Raising a lower bound with many small moment matrices: one C–O π bond and one lone pair of Ni(CO)₄

Ni(CO)₄, tetrahedral at the metal. Bond lengths in Å: C2–O3 1.15. We keep 4 electrons in 3 localized RHF/6-31G orbitals, and freeze the other 80. Filled in the mean field: 1 = sp(C2), 2 = π(C2–O3). Empty: 3 = π*(C2–O3).

Let a_p and b_p remove an up and a down electron from orbital p, and E_pq = a_p†a_q + b_p†b_q. Then H = Σ h_pq E_pq + ½ Σ (pq|rs) (E_pq E_rs − δ_qr E_ps) is defined by these rounded integrals, with h_pq = h_qp and (pq|rs) = (qp|rs) = (rs|pq). Any others are set to zero. That can drop small repulsion integrals, apart from their mean field, which we add to h. With that and the rounding, this H is only a model of the active space. Energies are in millihartree.
h11 = −2030, h22 = −1980, h33 = −1616, h23 = −52
(11|11) = 620, (11|22) = 358, (11|33) = 490, (22|22) = 637, (22|33) = 499, (33|33) = 537
(12|12) = 18, (13|13) = 64, (23|23) = 137
(11|23) = 102, (22|23) = −119, (33|23) = 23
(12|13) = 32

E₀ is the lowest energy of this finite-basis H for N↑ = 2 up and N↓ = 2 down electrons. Write u_p = a_p†a_p and d_p = b_p†b_p for the occupations. ⟨H⟩ is linear in the moments, the expectation values of normal-ordered products, which make up the reduced density matrices (RDMs). As H is real, we can take the state to be real, so that a product and its adjoint have the same moment. We also average every state over exchanging up and down, so that ⟨d1⟩ = ⟨u1⟩ and so on. Minimizing ⟨H⟩ over all values of the moments that meet a chosen set of necessary conditions is a semidefinite program, and gives a lower bound (the variational 2-RDM method, or bootstrap).

The N-representability conditions that we impose are:
- Sum rules: ⟨(N↑ − 2)X⟩ = ⟨(N↓ − 2)X⟩ = 0, where X is 1, a_p†a_q or b_p†b_q.
- Box bounds: a product of occupations has a moment between 0 and 1, and any other moment is within ±0.5.
- ⟨A†A⟩ ≥ 0 for each single operator A that is a product of one or two creators or annihilators.
- The square O†O has ⟨O†O⟩ ≥ 0 for every real combination O of the operators in a chosen basis, so that their moment matrix ⟨A†B⟩ is positive semidefinite. It has a block for each way of changing N↑ and N↓, up to exchanging them: a†a (with b†b and 1), a†b, aa, ba, a†a†, a†b†, a and a†. Complete blocks give the P (pair), Q (hole pair) and G (particle–hole) conditions. With only two holes, Q alone would already be exact.

This H is small enough to diagonalize, so we do that first. To make a trial state, we take the main kets of the exact lowest state, and optimize and round their amplitudes. This trial state, which we don't normalize, gives an upper bound. In its kets, pq creates the singlet pair a_p†b_q† + a_q†b_p†, and pp creates a_p†b_p†.
ψ = 200|11 22⟩ − 26|11 33⟩ − 11|22 33⟩ + 5|11 23⟩
Its energy is U ≈ −5388.581, and its correlation energy, counted from its first ket, is 22. The orbitals hold 1.99, 1.97 and 0.04 electrons. By the gap we mean U minus the lower bound, and by a gain or loss a rise or fall of the lower bound. We also solve with complete blocks beforehand, and use that bound and E₀ to judge our progress and decide when to stop.

We start with an empty basis. The bound is then −6439.

Small matrices are cheaper than large ones, so instead of enlarging that basis we now choose small sets of operators of one type, and require each set's own moment matrix to be positive semidefinite. Sets may overlap. A step can start a new set, extend one, or merge two, and its cost is the number of new entries below the diagonal. At each step we look for moves that would rule out the current minimizer, and shortlist them by cheap estimates that use ψ. We try each candidate by solving again, and keep the one that gains most for its cost. Those that we show or work through are picked afterwards: the best of each sort of move, and a random sample of the others. Choices are made before rounding, and ties or very near ties are broken arbitrarily. Gains, losses and computed bounds follow from the rounded gaps, so a very small gain or loss shows as zero. Moments, matrix entries, weights and other diagnostics are each rounded from unrounded values, so they can disagree in the last digits, or show as zero when small. Numbers are computed in floating point unless they are called proved. Proved bounds are rounded outwards, and the windows between them come from the printed numbers, as do percentages. By the minimizer we mean the optimal moments, taken near their analytic centre if they aren't unique.

Step 1, showing only what we keep:
step | gap | choice | cost | gain
1 | 1050 | start {a2†b2, a2†b3} | 1 | 348

The dual solution is a certificate: it writes ⟨H⟩ as the bound plus nonnegative terms, such as weighted squares. A term's slack is its value in ψ, so the slacks add up to the gap and show where the bound, or ψ, falls short. In a tight certificate, an operator's square can therefore have a large weight only if the operator nearly annihilates ψ. A certificate's split into squares isn't unique, so squares that we quote in different places can come from different splits.

Step 2. The gap is 702. We try 26 candidates, and show 5.
Terms with most slack, taking at most one from each block: 312(0.5 − ⟨d3a2†a3⟩) has 157; 274(0.5 + ⟨a2†b3†b2a3⟩) has 137.
The off-diagonal moments that lower the minimizer's energy most, relative to ψ, are ⟨d1a2†a3⟩ = −0.5 (0.02 in ψ; coefficient 408 in ⟨H⟩, counting every term with this moment), ⟨a2†b3†b2a3⟩ = −0.5 (0.00 in ψ; coefficient 274 in ⟨H⟩), ⟨a2†b2†b3a3⟩ = −0.5 (−0.13 in ψ; coefficient 274 in ⟨H⟩) and ⟨a1†b1†b3a2⟩ = −0.5 (0.00 in ψ; coefficient 128 in ⟨H⟩).
The minimizer has ⟨a2†b3†b2a3⟩ = −0.5 (0.00 in ψ; coefficient 274 in ⟨H⟩) and ⟨u2d3⟩ = 0. For O = b3a2 + b2a3,
⟨O†O⟩ = 2⟨u2d3⟩ + 2⟨a2†b3†b2a3⟩ = 0.00 − 1.00 = −1.00, against 0.01 in ψ.
candidate | a violated O | ⟨O†O⟩ | in ψ | cost | gain
add a3†b3 to {a2†b2, a2†b3} | a2†b2 − a3†b3 | −1.0 | <0.01 | 2 | 293
start {a2†a3, u3, b2†b3} | b2†b3 + 0.7 a2†a3 − 0.7 u3 | −1.4 | 0.04 | 3 | 293
start {a2†a3, d3} | a2†a3 − d3 | −1.0 | 0.04 | 1 | 156
start {a1†b1, a2†b3, a3†b3} | a1†b1 − a2†b3 − a3†b3 | −3.0 | 0.02 | 3 | 284
start {b3a2, b2a3} | b3a2 + b2a3 | −1.0 | 0.01 | 1 | 137
We start {a2†a3, d3}.

Step 3. The gap is 546. We try 20 candidates, and show 6.
The minimizer has ⟨a1†b2†b1a3⟩ = −0.5 (0.00 in ψ; coefficient 128 in ⟨H⟩), ⟨u2⟩ = 1, ⟨u3⟩ = 0, ⟨u1u2⟩ = 1 and ⟨u1u3⟩ = 0. For O = a1†a3 + b1†b2,
⟨O†O⟩ = [⟨u3⟩ − ⟨u1u3⟩] + [⟨u2⟩ − ⟨u1u2⟩] + 2⟨a1†b2†b1a3⟩ = 0.00 + 0.00 − 1.00 = −1.00, against 0.01 in ψ.
candidate | a violated O | ⟨O†O⟩ | in ψ | cost | gain
start {a1†a3, b1†b2} | a1†a3 + b1†b2 | −1.0 | 0.01 | 1 | 64
start {a1†a3, b1†b3} | a1†a3 + b1†b3 | −1.0 | 0.01 | 1 | 64
start {a1†b1, a2†b3} | a1†b1 − a2†b3 | −1.0 | 0.02 | 1 | 64
start {a2†b2, a3†b3} | a2†b2 − a3†b3 | −1.0 | <0.01 | 1 | 137
start {a1†b1†, a2†b3†} | a1†b1† + a2†b3† | −1.0 | 0.01 | 1 | 64
start {a2†b3†, a3†b2†} | a2†b3† + a3†b2† | −1.0 | <0.01 | 1 | 137
We start {a2†b2, a3†b3}.

Step 4. The gap is 409. We try 20 candidates, and show 7.
Slack in each block or other part of the certificate, leaving out any that rounds to zero: box bounds 390, single operators 3, a†a 7, a†b 9.
Terms with most slack: 274(0.5 + ⟨a2†b2†b3a3⟩) has 102; 128(0.5 + ⟨a1†b1†b3a2⟩) has 64; 128(0.5 + ⟨a1†b2†b1a3⟩) has 64.
Off the diagonal, the energy is lowered most by ⟨d1a2†a3⟩ = −0.5 (0.02 in ψ; coefficient 408 in ⟨H⟩), ⟨u1a2†a3⟩ = −0.5 (0.02 in ψ; coefficient 280 in ⟨H⟩) and ⟨a2†b2†b3a3⟩ = −0.5 (−0.13 in ψ; coefficient 274 in ⟨H⟩).
The minimizer has ⟨a1†b3†b1a3⟩ = −0.5 (0.00 in ψ; coefficient 128 in ⟨H⟩), ⟨u1⟩ = 1, ⟨u3⟩ = 0 and ⟨u1d3⟩ = 0. For O = a1†b3† + a3†b1†,
⟨O†O⟩ = 2[1 − ⟨u1⟩ − ⟨u3⟩ + ⟨u1d3⟩] + 2⟨a1†b3†b1a3⟩ = 0.00 − 1.00 = −1.00, against 0 in ψ.
candidate | a violated O | ⟨O†O⟩ | in ψ | cost | gain
start {a1†a2, b1†b3} | a1†a2 + b1†b3 | −1.0 | 0.01 | 1 | 55
start {a1†b1, a2†b3} | a1†b1 − a2†b3 | −1.0 | 0.02 | 1 | 55
start {a1†b1†, a2†b3†} | a1†b1† + a2†b3† | −1.0 | 0.01 | 1 | 64
start {a1†b2†, a3†b1†} | a1†b2† + a3†b1† | −1.0 | 0 | 1 | 64
start {a1†b3†, a2†b1†} | a1†b3† + a2†b1† | −1.0 | 0 | 1 | 64
start {a1†b3†, a3†b1†} | a1†b3† + a3†b1† | −1.0 | 0 | 1 | 64
start {a2†b2†, a3†b3†} | a2†b2† + 0.4 a3†b3† | −0.24 | 0.071 | 1 | 81
We start {a2†b2†, a3†b3†}.

Step 5. The gap is 328. We try 20 candidates, and show 6.
The minimizer has ⟨a1†b3†b1a3⟩ = −0.5 (0.00 in ψ; coefficient 128 in ⟨H⟩), ⟨u1⟩ = 1, ⟨u3⟩ = 0.23, ⟨u1d1⟩ = 1 and ⟨u3d3⟩ = 0.11. For O = a1†b1 − 0.9 a3†b3,
⟨O†O⟩ = [⟨u1⟩ − ⟨u1d1⟩] + 0.81[⟨u3⟩ − ⟨u3d3⟩] + 1.8⟨a1†b3†b1a3⟩ = 0.00 + 0.10 − 0.90 = −0.80, against less than 0.001 in ψ.
candidate | a violated O | ⟨O†O⟩ | in ψ | cost | gain
add a1†b1 to {a2†b2, a2†b3} | a1†b1 − 0.9 a2†b3 | −0.81 | 0.013 | 2 | 81
start {a1†a2, b1†b3} | a1†a2 + b1†b3 | −1.0 | 0.01 | 1 | 64
start {a1†a3, b2†b1} | a1†a3 + 0.8 b2†b1 | −0.65 | 0.016 | 1 | 59
start {a2†a1, b1†b3} | b1†b3 + 0.8 a2†a1 | −0.65 | 0.016 | 1 | 59
start {a1†b1, a3†b3} | a1†b1 − 0.9 a3†b3 | −0.80 | <0.001 | 1 | 62
start {a1†b2†, a3†b1†} | a1†b2† + a3†b1† | −1.0 | 0 | 1 | 64
We start {a1†a2, b1†b3}.

Step 6. The gap is 263.9. We try 19 candidates, and show 8.
Slack by part: box bounds 224, single operators 2, a†a 7, a†b 6, a†b† 25.
Terms with most slack: 128(0.5 + ⟨a1†b1†b3a2⟩) has 64; 128(0.5 + ⟨a1†b3†b1a3⟩) has 64.
candidate | a violated O | ⟨O†O⟩ | in ψ | cost | gain
add a1†b1 to {a2†b2, a3†b3} | a1†b1 − 0.9 a2†b2 | −0.80 | <0.001 | 2 | 73.0
start {a1†a2, b1†b2} | a1†a2 + b1†b2 | −1.0 | 0.01 | 1 | 18.0
start {a1†a3, b3†b1} | a1†a3 + 0.5 b3†b1 | −0.31 | 0.19 | 1 | 44.4
start {a2†a1, b1†b3} | b1†b3 + 0.8 a2†a1 | −0.65 | 0.016 | 1 | 53.2
start {a3†a1, b1†b2} | b1†b2 + 0.5 a3†a1 | −0.31 | 0.25 | 1 | 44.4
start {a3†a1, b1†b3} | b1†b3 + 0.5 a3†a1 | −0.31 | 0.19 | 1 | 44.4
start {a1†b1, a3†b3} | a1†b1 − 0.9 a3†b3 | −0.80 | <0.001 | 1 | 59.0
start {a1†b3†, a3†b1†} | a1†b3† + a3†b1† | −1.0 | 0 | 1 | 64.0
We start {a1†b3†, a3†b1†}.

Step 7. The gap is 199.9. We try 18 candidates, and show 5.
The minimizer has ⟨a1†b2†b1a2⟩ = −0.5 (0.00 in ψ; coefficient 36 in ⟨H⟩), ⟨u1⟩ = 1, ⟨u2⟩ = 0.77, ⟨u1d1⟩ = 1 and ⟨u2d2⟩ = 0.65. For O = a1†b1 − 0.9 a2†b2,
⟨O†O⟩ = [⟨u1⟩ − ⟨u1d1⟩] + 0.81[⟨u2⟩ − ⟨u2d2⟩] + 1.8⟨a1†b2†b1a2⟩ = 0.00 + 0.10 − 0.90 = −0.80, against less than 0.001 in ψ.
candidate | a violated O | ⟨O†O⟩ | in ψ | cost | gain
start {a1†a2, b3†b1} | a1†a2 + 0.5 b3†b1 | −0.31 | 0.25 | 1 | 44.4
start {a2†a1, b1†b3} | b1†b3 + 0.8 a2†a1 | −0.65 | 0.016 | 1 | 53.2
start {a1†b1, a2†b2} | a1†b1 − 0.9 a2†b2 | −0.80 | <0.001 | 1 | 17.6
start {a1†b2, a2†b1} | a1†b2 − 0.8 a2†b1 | −0.65 | 0.025 | 1 | 17.9
start {a1†b1†, a2†b3†} | a1†b1† + 0.9 a2†b3† | −0.80 | 0.006 | 1 | 63.4
We start {a1†b1†, a2†b3†}.

Step 8. The gap is 136.5. We try 19 candidates, and show 5.
Slack by part: box bounds 96, a†a 7, a†b 6, a†b† 28.
Terms with most slack: 128(0.5 + ⟨a1†b1†b3a3⟩) has 57; the square of a2†b2† + 0.41 a3†b3† with weight 335 has 26.
candidate | a violated O | ⟨O†O⟩ | in ψ | cost | gain
add a1†b1† to {a2†b2†, a3†b3†} | a1†b1† + 0.9 a2†b2† | −0.81 | 0.029 | 2 | 77.2
add a2†b2† to {a1†b1†, a2†b3†} | a1†b1† + 0.9 a2†b2† | −0.81 | 0.029 | 2 | 17.7
start {a1†b2, a2†b1} | a1†b2 − 0.8 a2†b1 | −0.65 | 0.025 | 1 | 17.5
start {a1†b1†, a3†b3†} | a1†b1† + 0.5 a3†b3† | −0.34 | 0.19 | 1 | 58.2
start {a1†b2†, a2†b1†} | a1†b2† + a2†b1† | −1.0 | 0 | 1 | 18.0
We start {a1†b1†, a3†b3†}.

Step 9. The gap is 78.3. We try 18 candidates, and show 6.
Slack by part: box bounds 38, a†a 7, a†b 6, a†b† 27.
Terms with most slack: the square of a2†b2† + 0.4 a3†b3† with weight 341 has 25; 36(0.5 + ⟨a1†b1†b2a2⟩) has 18; 36(0.5 + ⟨a1†b2†b1a2⟩) has 18.
candidate | a violated O | ⟨O†O⟩ | in ψ | cost | gain
merge {a2†b2†, a3†b3†} and {a1†b1†, a3†b3†} | a1†b1† + 0.9 a2†b2† | −0.81 | 0.029 | 1 | 19.0
add a1†b1† to {a2†b2†, a3†b3†} | a1†b1† + 0.9 a2†b2† | −0.81 | 0.029 | 2 | 19.0
start {a1†a2, b1†b2} | a1†a2 + b1†b2 | −1.0 | 0.01 | 1 | 17.7
start {a1†a2, b1†b2, b2†b1} | a1†a2 + 0.8 b1†b2 + 0.6 b2†b1 | −1.3 | 0.02 | 3 | 34.4
start {a2†a1, b2†b1} | a2†a1 + b2†b1 | −0.55 | 0.034 | 1 | 9.0
start {a1†b2†, a2†b1†} | a1†b2† + a2†b1† | −1.0 | 0 | 1 | 18.0
We merge {a2†b2†, a3†b3†} and {a1†b1†, a3†b3†}.

Step 10. The gap is 59.3. We try 18 candidates, and show 8.
The minimizer has ⟨a1†b2†b1a2⟩ = −0.5 (0.00 in ψ; coefficient 36 in ⟨H⟩), ⟨u2⟩ = 0.78 (0.98 in ψ) and ⟨u1u2⟩ = 0.77. For O = a1†a2 + b1†b2,
⟨O†O⟩ = 2[⟨u2⟩ − ⟨u1u2⟩] + 2⟨a1†b2†b1a2⟩ = 0.02 − 1.00 = −0.98, against 0.01 in ψ.
candidate | a violated O | ⟨O†O⟩ | in ψ | cost | gain
merge {a2†b2, a2†b3} and {a2†b2, a3†b3} | a2†b3 + a3†b3 | −0.23 | 0.024 | 1 | 23.4
add b1†b2 to {a1†a2, b1†b3} | a1†a2 + b1†b2 | −1.0 | 0.01 | 2 | 17.9
add a1†b2† to {a1†b3†, a3†b1†} | a1†b2† + a1†b3† | −0.67 | 0 | 2 | 37.5
add a2†b1† to {a1†b3†, a3†b1†} | a2†b1† + a3†b1† | −0.67 | 0 | 2 | 37.5
start {b3a2, b3a3} | b3a2 − b3a3 | −0.22 | 0.029 | 1 | 21.2
start {a1†b2†, a1†b3†} | a1†b2† + a1†b3† | −0.67 | 0 | 1 | 37.0
start {a1†b2†, a2†b1†} | a1†b2† + a2†b1† | −1.0 | 0 | 1 | 18.0
start {a2†b1†, a3†b1†} | a2†b1† + a3†b1† | −0.67 | 0 | 1 | 37.0
We start {a1†b2†, a1†b3†}.

Step 11. The gap is 22.29. We try 18 candidates, and show 5.
Terms with most slack: 36(0.5 + ⟨a1†b2†b1a2⟩) has 18.
The minimizer has ⟨a1†b2†b1a2⟩ = −0.5 (0.00 in ψ; coefficient 36 in ⟨H⟩), ⟨u1a2†a3⟩ = −0.5 (0.02 in ψ; coefficient 280 in ⟨H⟩), ⟨u1⟩ = 1.00, ⟨u1u2⟩ = 0.97, ⟨u1u3⟩ = 0.02 and ⟨a1†b2†b1a3⟩ = 0.00. For O = b2†b1 + 0.8 a2†a1 − 0.3 b3†b1,
⟨O†O⟩ = 1.64[⟨u1⟩ − ⟨u1u2⟩] + 0.09[⟨u1⟩ − ⟨u1u3⟩] + 1.6⟨a1†b2†b1a2⟩ + 0.6⟨u1a2†a3⟩ − 0.48⟨a1†b2†b1a3⟩ = 0.05 + 0.09 − 0.80 − 0.30 + 0.00 = −0.96, against 0.13 in ψ.
candidate | a violated O | ⟨O†O⟩ | in ψ | cost | gain
add b1†b2 to {a1†a2, b1†b3} | a1†a2 + b1†b2 | −1.0 | 0.01 | 2 | 17.97
add a2†b1† to {a1†b2†, a1†b3†} | a1†b2† + a2†b1† | −1.0 | 0 | 2 | 18.50
start {a2†a1, b2†b1, b3†b1} | b2†b1 + 0.8 a2†a1 − 0.3 b3†b1 | −1.0 | 0.13 | 3 | 18.87
start {b2a1, b3a1} | b3a1 + 0.4 b2a1 | −0.22 | 0.19 | 1 | 1.38
start {a1†b2†, a2†b1†} | a1†b2† + a2†b1† | −1.0 | 0 | 1 | 18.00
We start {a1†b2†, a2†b1†}.

Step 12. The gap is 4.29. We try 22 candidates, and show 7.
Terms with most slack: the square of a2†b2 + 0.48 a2†b3 with weight 597 has 0.8; 1.3(0.5 + ⟨d1a2†a3⟩) has 0.7; 1.3(0.5 + ⟨a2†a3⟩) has 0.7.
candidate | a violated O | ⟨O†O⟩ | in ψ | cost | gain
add a3†b2 to {a2†b2, a3†b3} | a2†b2 − 0.4 a3†b2 | −0.23 | 0.18 | 2 | 1.95
start {a2†b2, a3†b2} | a2†b2 − 0.4 a3†b2 | −0.23 | 0.18 | 1 | 1.69
start {a3†b2, a3†b3} | a3†b3 + 0.4 a3†b2 | −0.23 | 0.18 | 1 | 1.69
start {a2a1, a3a1} | a3a1 + 0.4 a2a1 | −0.22 | 0.19 | 1 | 1.38
start {b1a2, b1a3} | b1a3 + 0.4 b1a2 | −0.22 | 0.19 | 1 | 1.38
start {b2a2, b3a2} | b3a2 + 0.4 b2a2 | −0.23 | 0.18 | 1 | 1.58
start {b2a2, b2a3} | b2a3 + 0.4 b2a2 | −0.23 | 0.18 | 1 | 1.58
We start {a2†b2, a3†b2}.

Step 13. The gap is 2.601. We try 18 candidates, and show 5.
Terms with most slack: the square of a2†b2 + 0.5 a2†b3 with weight 573 has 0.9; the square of a1†b1† + 0.95 a2†b3† with weight 67 has 0.41; the square of a1†a2 + b1†b3 with weight 64 has 0.38.
The minimizer has ⟨a2†a3⟩ = −0.08 (0.02 in ψ; coefficient −208 in ⟨H⟩). For A = a2†b2, B = a3†b3 and C = a2†b3,
⟨A†A⟩ = ⟨u2⟩ − ⟨u2d2⟩ = 0.005
⟨A†B⟩ = −⟨a2†b3†b2a3⟩ = 0.005, ⟨B†B⟩ = ⟨u3⟩ − ⟨u3d3⟩ = 0.005
⟨A†C⟩ = ⟨a2†a3⟩ − ⟨d2a2†a3⟩ = −0.010, ⟨B†C⟩ = −⟨d3a2†a3⟩ = 0.010, ⟨C†C⟩ = ⟨u3⟩ − ⟨u2d3⟩ = 0.020
So O = A − B + 0.7C has ⟨O†O⟩ = −0.018, against 0.0016 in ψ.
candidate | a violated O | ⟨O†O⟩ | in ψ | cost | gain
merge {a2†b2, a2†b3} and {a2†b2, a3†b3} | a2†b2 − a3†b3 + 0.7 a2†b3 | −0.018 | 0.0016 | 1 | 1.413
add a3†b3 to {a2†b2, a2†b3} | a2†b2 − a3†b3 + 0.7 a2†b3 | −0.018 | 0.0016 | 2 | 1.413
add a3†b2† to {a1†b1†, a2†b2†, a3†b3†} | a2†b2† − a3†b2† + 0.2 a3†b3† | −0.039 | 0.0088 | 3 | 1.445
start {a1†b2†, a3†b1†} | a1†b2† + a3†b1† | −0.0090 | 0 | 1 | 0.508
start {a2†b2†, a3†b2†, a3†b3†} | a2†b2† − a3†b2† + 0.2 a3†b3† | −0.039 | 0.0088 | 3 | 0.528
We merge {a2†b2, a2†b3} and {a2†b2, a3†b3}.

Step 14. The gap is 1.188. We try 19 candidates, and show 5.
Terms with most slack: the square of a1†a2 + b1†b3 with weight 64 has 0.38; the square of a2†b3† + 0.56 a1†b1† with weight 114 has 0.35; the square of a2†b2 − 0.04 a3†b2 with weight 54 has 0.20.
The minimizer has ⟨a1†b2†b1a3⟩ = −0.004 (0.000 in ψ; coefficient 128 in ⟨H⟩) and ⟨u3⟩ = 0.0233 (0.0201 in ψ). For A = a1†b2† and B = a3†b1†,
⟨A†A⟩ = 1 − ⟨u1⟩ − ⟨u2⟩ + ⟨u1d2⟩ = 0
⟨A†B⟩ = ⟨a1†b2†b1a3⟩ = −0.0043, ⟨B†B⟩ = 1 − ⟨u1⟩ − ⟨u3⟩ + ⟨u1d3⟩ = 0
So O = A + B has ⟨O†O⟩ = −0.0086, against 0 in ψ.
candidate | a violated O | ⟨O†O⟩ | in ψ | cost | gain
merge {a1†b3†, a3†b1†} and {a1†b2†, a1†b3†} | a1†b2† + a3†b1† | −0.0086 | 0 | 1 | 0.484
add a2†b2† to {a1†b1†, a2†b3†} | a2†b3† + 0.9 a1†b1† − 0.6 a2†b2† | −0.0084 | 0.00001 | 2 | 0.534
add a3†b2† to {a1†b1†, a2†b2†, a3†b3†} | a2†b2† − a3†b2† + 0.2 a3†b3† | −0.019 | 0.0088 | 3 | 0.754
add a2†b1† to {a1†b2†, a1†b3†} | a1†b3† + a2†b1† | −0.0086 | 0 | 2 | 0.484
start {a1†b2†, a3†b1†} | a1†b2† + a3†b1† | −0.0086 | 0 | 1 | 0.484
We merge {a1†b3†, a3†b1†} and {a1†b2†, a1†b3†}.

Step 15. The gap is 0.704. We try 17 candidates, and show 8.
Terms with most slack: the square of a2†b3† + 0.63 a1†b1† with weight 102 has 0.35; the square of a2†b2 − 0.04 a3†b2 with weight 54 has 0.20.
The minimizer has ⟨a2†a3⟩ = −0.041 (0.02 in ψ; coefficient −208 in ⟨H⟩), ⟨u2⟩ = 0.98, ⟨u3⟩ = 0.0224, ⟨u2u3⟩ = 0.0033, ⟨d3a2†a3⟩ = −0.0048 and ⟨a2†b2†b3a3⟩ = −0.132. For O = a2†a3 + 0.4 d3 + 0.15 b3†b2,
⟨O†O⟩ = [⟨u3⟩ − ⟨u2u3⟩] + 0.16⟨u3⟩ + 0.0225[⟨u2⟩ − ⟨u2u3⟩] + 0.8⟨d3a2†a3⟩ + 0.3⟨a2†b2†b3a3⟩ + 0.12⟨a2†a3⟩ = 0.0191 + 0.0036 + 0.0220 − 0.0038 − 0.0396 − 0.0049 = −0.0036, against 0.0042 in ψ.
candidate | a violated O | ⟨O†O⟩ | in ψ | cost | gain
merge {a1†b1†, a2†b3†} and {a1†b1†, a2†b2†, a3†b3†} | a2†b2† − a2†b3† + 0.2 a3†b3† | −0.019 | 0.0088 | 2 | 0.697
add b3†b2 to {a2†a3, d3} | a2†a3 + 0.4 d3 + 0.15 b3†b2 | −0.0036 | 0.0042 | 2 | 0.140
add a2†b3 to {a2†b2, a3†b2} | a2†b2 + a2†b3 − 0.2 a3†b2 | −0.019 | 0.0088 | 2 | 0.273
add a3†b2 to {a2†b2, a2†b3, a3†b3} | a2†b2 + a2†b3 − 0.2 a3†b2 | −0.019 | 0.0088 | 3 | 0.273
add a2†b2† to {a1†b1†, a2†b3†} | a1†b1† + a2†b3† − 0.6 a2†b2† | −0.0082 | <0.00001 | 2 | 0.473
start {a3†a2, d2, b2†b3} | b2†b3 + 0.14 a3†a2 + 0.05 d2 | −0.00075 | 0.0057 | 3 | 0.032
start {a2†b3, a3†b2, a3†b3} | a2†b3 − a3†b3 − 0.2 a3†b2 | −0.019 | 0.0088 | 3 | 0.273
start {b2a2, b3a2, b3a3} | b3a2 + b3a3 + 0.2 b2a2 | −0.012 | 0.015 | 3 | 0.155
We merge {a1†b1†, a2†b3†} and {a1†b1†, a2†b2†, a3†b3†}.

We stop here, because little is left to gain in this way. We end with 7 sets and 16 entries, for which the bound is −5388.588 and the gap is 0.007:
set | loss if removed
a2†a3, d3 | 0.000
a1†a2, b1†b3 | 0.000
a2†b2, a3†b2 | 0.000
a2†b2, a2†b3, a3†b3 | 137.3
a1†b2†, a2†b1† | 18.00
a1†b2†, a1†b3†, a3†b1† | 70.6
a1†b1†, a2†b2†, a2†b3†, a3†b3† | 261.4
Merging all the sets of each type would take 40 entries and leave a gap of 0.007.

Completing every block, which gives all of P, Q and G, would leave a gap of 0.007. Adding the T1 and T2 conditions as well, ⟨O†O + OO†⟩ ≥ 0 for every cubic O, would leave 0.007.

For a proof in whole numbers, we take the conditions that we chose, and leave out operators or split blocks wherever that loses little. We then search for whole numbers near their sum-of-squares certificate for 20⟨H⟩, by lattice reduction and simulated annealing. Each Gram matrix Z below is given by its lower triangle. It is positive semidefinite, since in Gaussian elimination every pivot is positive, and so Σ Z_AB ⟨A†B⟩ ≥ 0.

a2†b2: 5733
a3†b3: −2740 4492
a2†b3: 1753 −1461 666
Pivots: 5733, 3182, 7.9

a1†b2†: 7906
a2†b1†: 360 7889
Pivots: 7906, 7873

a1†b2†: 10540
a1†b3†: 4581 8018
a3†b1†: 1280 1280 6224
Pivots: 10540, 6027, 5982

a1†b1†: 21842
a2†b2†: 360 21046
a2†b3†: 1280 −2506 8399
a3†b3†: 1280 2740 −40 432
Pivots: 21842, 21040, 8020, 0.06

Sum rules: (N↑ − 2)(−7733 + 8080 u1 + 5520 u2 + 5600 a2†a3 + 8960 u3 − 9442 d1 − 2573 d2 − 1002 b2†b3 + 14800 d3)
Subtract the averages of all these from 20⟨H⟩. For example, these coefficients of 20⟨H⟩ split as follows:
⟨a2†a3⟩: −4160 = 3506 (a†b) − 4070 (a†b†) − 3596 (sum rules)
⟨u1a2†a3⟩: 5600 = 5600 (sum rules)
⟨d1a2†a3⟩: 8160 = 9162 (a†b†) − 1002 (sum rules)
⟨a1†b1†b3a3⟩: 2560 = 2560 (a†b†)
⟨d2a2†a3⟩: −9520 = −3506 (a†b) − 5012 (a†b†) − 1002 (sum rules)
⟨a2†b2†b3a3⟩: 5480 = 5480 (a†b†)
⟨d3a2†a3⟩: 1840 = 2922 (a†b) − 80 (a†b†) − 1002 (sum rules)
The remainder is −107762 − 10⟨u1⟩, which by the box bounds is at least −107772.
So E₀ ≥ −107772/20. The computed bound was −5388.588, so this shorter proof gives up 0.012.

With the trial state, we have proved −5388.600 ≤ E₀ ≤ −5388.580, a window of 0.020, or 0.091% of ψ's correlation energy. Our earlier diagonalization gave E₀ ≈ −5388.588, so the lower bound is off by 0.012 and the upper by 0.008.